Onsager's lower bound for Xe¹⁴⁺

Xe¹⁴⁺ (zirconium-like xenon) has 40 electrons and a fixed nucleus, with H = Σᵢ(−½∇ᵢ² − 54/rᵢ) + W (continuum, nonrelativistic, atomic units), where W sums 1/rᵢⱼ over 780 pairs. Bound its lowest energy E by replacing W with a one-electron potential.

Bounds are rounded outwards (lower ones down, upper ones up). Gaps and percentages come from the printed numbers.

The Hartree–Fock determinant [Kr] 4d⁴ ⁵D gives E ≤ −7163. Its repulsion, 2220, is a spherical Hartree energy of 2389 less X = 169 for exchange and self-interaction. Dropping W leaves hydrogenic shells with 2, 8, 18 and 12 electrons, so E ≥ −54²(2/2 + 8/8 + 18/18 + 12/32) ≥ −9842.

Smear each electron into a unit cloud ∝ exp(−|x − xᵢ|²/s²). By Newton's theorem two clouds repel by at most 1/rᵢⱼ, and the 40 clouds minus any screening charge σ have positive Coulomb energy, a square that we drop. If σ is a sum of Gaussians with charges q and radii a,

W ≥ Σᵢu(rᵢ) − D,  u(r) = Σq erf(r/√(a² + s²))/r − 1/(√(2π)s),  D = ΣΣqq′/√(π(a² + a′²)).

The electrons are now independent, so E is at least the sum of the 40 lowest levels of −½∇² − 54/r + u, less D. One Gaussian, with q = 33.1, a = 0.21 and s = 0.07, makes u = 33.1 erf(r/√0.049)/r − 1/(0.07√(2π)) and D = 33.1²/(0.21√(2π)) ≤ 2081.36. Sturm counts bound the levels from below, per electron: 1s² −1296.14, 2s² −216.44, 2p⁶ −212.45, 3s² −56.17, 3p⁶ −51.88, 3d¹⁰ −41.86, 4s² −28.03, 4p⁶ −26.43, 4d⁴ −23.21, so E ≥ −5449.56 − 2081.36 ≥ −7531.

Mean radii run from 0.028 to 0.76, so let each electron take, at each r, the allowed s that makes u largest. Each row refits the parameters (the first four rows start from the later ones), and its gap is measured from −7163.

Gaussians in σ | total charge | allowed widths | E ≥ | gap | gap/X | seconds
1 | 33.1 | 0.07 | −7531 | 368 | 2.18 | 1
4 | 40.1 | 0.061 | −7452 | 289 | 1.71 | 1
4 | 40 | 0.037, 0.11 | −7368 | 205 | 1.21 | 1
4 | 40.2 | 0.033, 0.077, 0.19 | −7345 | 182 | 1.08 | 1
1 | 32.8 | all | −7453 | 290 | 1.72 | 0.7
2 | 37.3 | all | −7337 | 174 | 1.03 | 0.8
3 | 39.5 | all | −7323 | 160 | 0.947 | 2
4 | 39.9 | all | −7322 | 159 | 0.941 | 3

Of the first row's gap, more Gaussians alone remove 21%, free widths alone 21%, and both 57%.

With the single width 0.061, (q, a) = (1.4, 0.065), (5.1, 0.087), (17.5, 0.21), (16.1, 0.6) gives D ≤ 2223.52 and, per electron, the lower bounds 1s² −1275.16, 2s² −208.55, 2p⁶ −201.68, 3s² −54.16, 3p⁶ −49.93, 3d¹⁰ −40.45, 4s² −22.22, 4p⁶ −20.61, 4d⁴ −17.49, so E ≥ −5227.96 − 2223.52 ≥ −7452.

The last row's (q, a) = (1.8, 0.028), (5.9, 0.08), (16.7, 0.22), (15.5, 0.6) gives D ≤ 2334.43 (the unrounded sum of self-energies near 46.2, 174, 506, 160 and cross terms near 141, 153, 52.4, 475, 170, 457). At a few radii, with one term for each Gaussian and the smeared electron's self-energy last, adding the terms as rounded:

r | best s | u(r) | screened charge 54 − ru
0.02 | 0.020 | 53 + 79 + 85 + 29 − 20 = 226 | 49.5
0.05 | 0.029 | 33.1 + 70.1 + 83.5 + 29.0 − 13.8 = 201.9 | 43.9
0.1 | 0.045 | 17.9 + 51.7 + 78.7 + 28.8 − 8.9 = 168.2 | 37.2
0.2 | 0.074 | 9.0 + 29.2 + 64.9 + 27.9 − 5.4 = 125.6 | 28.9
0.5 | 0.17 | 3.60 + 11.80 + 33.03 + 23.04 − 2.35 = 69.12 | 19.4
1 | 0.37 | 1.80 + 5.90 + 16.68 + 14.81 − 1.08 = 38.11 | 15.9
2 | 0.86 | 0.90 + 2.95 + 8.34 + 7.70 − 0.46 = 19.43 | 15.1

Its lowest levels, beside those of the bare nucleus:

subshell | electrons | −54²/2n² | level ≥ | running sum
1s | 2 | −1458 | −1238.40 | −2476.80
2s | 2 | −365 | −201.16 | −2879.12
2p | 6 | −365 | −191.12 | −4025.84
3s | 2 | −162 | −51.47 | −4128.78
3p | 6 | −162 | −47.06 | −4411.14
3d | 10 | −162 | −38.68 | −4797.94
4s | 2 | −91.1 | −18.15 | −4834.24
4p | 6 | −91.1 | −16.45 | −4932.94
4d | 4 | −91.1 | −13.41 | −4986.58

So E ≥ −4986.58 − 2334.43 ≥ −7322, and the gap of 159 is 2.2% of the upper bound's size and 7.2% of the repulsion. Deleting each Gaussian in turn, without refitting, costs 45, 217, 613 and 171.

Evaluating each step in the determinant splits the gap (uncertified):

source | first row | last row
smearing | 166 | 69
square: clouds about their spherical mean | 121 | 87
square: that mean minus σ | 70 | 1
the rest: orbital relaxation, mesh and rounding | 11 | 2

The hole energy, u minus the potential of σ, stands in for exchange. Per electron:

orbital | ⟨r⟩ | s there | exchange | hole energy | ratio
1s | 0.028 | 0.022 | −18.7 | −28.4 | 1.5
2s | 0.12 | 0.051 | −7.37 | −12.9 | 1.8
2p | 0.10 | 0.045 | −7.28 | −14.4 | 2.0
3s | 0.32 | 0.11 | −3.48 | −6.26 | 1.8
3p | 0.31 | 0.11 | −3.33 | −6.52 | 2.0
3d | 0.28 | 0.097 | −3.08 | −6.77 | 2.2
4s | 0.71 | 0.25 | −1.46 | −2.85 | 2.0
4p | 0.73 | 0.26 | −1.29 | −2.81 | 2.2
4d | 0.76 | 0.27 | −1.19 | −2.66 | 2.2

Summed over the determinant's electrons, hole energies overshoot exchange by 19, 54, 62 and 18 in shells n = 1, 2, 3 and 4. The gap is 12 times the 4d orbital's binding energy, 12.8, far too coarse for ionization energies.